Bounds on the magnetization curve of the spin-1 Heisenberg antiferromagnet on an eight-coordinated cubic net, J = (1, 1/3)

Spins 1 sit on an infinite eight-coordinated cubic net. Its 3D cell has six sites (A1 to A6), and A4(−1,0,0) is A4 shifted by (−1,0,0) cells. Each cell's 24 bonds form two symmetry classes:
class 1, J₁ = 1: A1–A2, A1–A4(−1,0,0), A1–A5, A1–A6, A2–A3(0,−1,0), A2–A4(1,0,0), A2–A5, A3–A4(1,1,0), A3–A5(0,−1,0), A3–A6(0,−1,−2), A4–A6(1,0,0), A5–A6(0,0,−2) (making separate nets)
class 2, J₂ = 1/3: A1–A2(−1,0,0), A1–A4, A1–A5(0,0,1), A1–A6(0,0,−1), A2–A3, A2–A4, A2–A5(0,−1,0), A3–A4(0,0,−1), A3–A5, A3–A6(1,0,−1), A4–A6(0,−1,−1), A5–A6(0,0,−1) (making a connected net)
H = Σ J Sᵢ·Sⱼ − h Σ Sᶻᵢ counts each bond once, with ħ = 1. Bound the ground-state energy per site e at every h ≥ 0, and the field h* at which all spins become polarized.

Decimal bounds and ranges are rounded outwards (lower ends down, upper ends up). Gaps and the trial energy's size come from the rounded bounds.

Let c₁, c₂ be the mean of ⟨S·S⟩ over each class, and m that of ⟨Sᶻ⟩. Then e = 2c₁ + (2/3)c₂ − hm. A piece with total spin T has Tᶻ ≤ T, so any rising line under its levels, plotted against T, is an operator inequality in Tᶻ. Averaged over the piece's symmetry copies, it holds for these means in any state. S₁, S₂, … are a piece's spins as listed, and a sum of spins shares its letter with its quantum number.

The bond A1–A2 has levels −2, −1, 1 at T = 0, 1, 2, so c₁ ≥ max[−2, 2m − 2, 4m − 3].
The bond A1–A2(−1,0,0) likewise gives c₂ ≥ max[−2, 2m − 2, 4m − 3].
(a) On the triangle {A1, A2, A5}, T = S₁+S₂+S₃ gives S₁·S₂ + S₁·S₃ + S₂·S₃ = (1/2)T(T+1) − 3. Its lowest level for each T is −3, −2, 0, 3 at T = 0, 1, 2, 3, and Tᶻ averages to 3m. So
  3c₁ ≥ max[−3, 3m − 3, 6m − 4, 9m − 6].
(b) The triangle {A1, A2, A4} has the levels of (a), and Tᶻ averages to 3m. So
  c₁ + 2c₂ ≥ max[−3, 3m − 3, 6m − 4, 9m − 6].

Minimizing e under these, with c₁ ≤ 1, c₂ ≤ 1 and |m| ≤ 1, gives a broken line:
h | optimal c₁, c₂ | optimal m | e ≥
0 to 8/3 | −1, −1 | 0 | −8/3
8/3 to 16/3 | −2/3, −2/3 | 1/3 | −16/9 − (1/3)h
16/3 to 8 | 0, 0 | 2/3 | −(2/3)h
above 8 | 1, 1 | 1 | 8/3 − h
As e is concave in h, and its slope is at least −1, only the corners need proof, each by a positive combination of the inequalities:
  h = 0: e = (5/3)c₁ + (1/3)(c₁ + 2c₂) ≥ −5/3 − 1 = −8/3
  h = 8/3: e = (5/3)(c₁ − m) + (1/3)(c₁ + 2c₂ − 3m) ≥ −5/3 − 1 = −8/3
  h = 16/3: e = (5/3)(c₁ − 2m) + (1/3)(c₁ + 2c₂ − 6m) ≥ −20/9 − 4/3 = −32/9
  h = 8: e = (5/3)(c₁ − 3m) + (1/3)(c₁ + 2c₂ − 9m) ≥ −10/3 − 2 = −16/3

Trial states give upper bounds. In the cone state the spins have azimuth 0° at A1, 120° at A2, 0° at A3, 240° at A4, 240° at A5, 120° at A6 in every cell, and one polar angle θ. So e ≤ −(4/3) sin²θ + (8/3) cos²θ − h cos θ, which is least at cos θ = (1/8)h, up to 1.
State 1 has all spins up: c₁ = 1, c₂ = 1 and m = 1, so e ≤ 8/3 − h.

The pieces are added one at a time below. Gaps are relative to 1.333, the size of the trial energy at h = 0. The last column is what the inequalities allow once e is at most the trial energy, before that is rounded.
h | e ≥ from bonds | with (a) | with (b) | e ≤ | gap | m over its saturated value
0 | −5.334 | −3.334 | −2.667 | −1.333 (cone) | 100% | ≤ 0.42
2 | −5.334 | −3.334 | −2.667 | −1.583 (cone) | 81% | ≤ 0.60
4 | −5.334 | −3.556 | −3.112 | −2.333 (cone) | 58% | ≤ 0.75
6 | −5.667 | −4.334 | −4.000 | −3.583 (cone) | 31% | 0.27 to 0.88

Above h = 8 the lower bound equals the polarized state's energy, so h* ≤ 8. The cone is lower than that state up to h = 8. So h* = 8 exactly.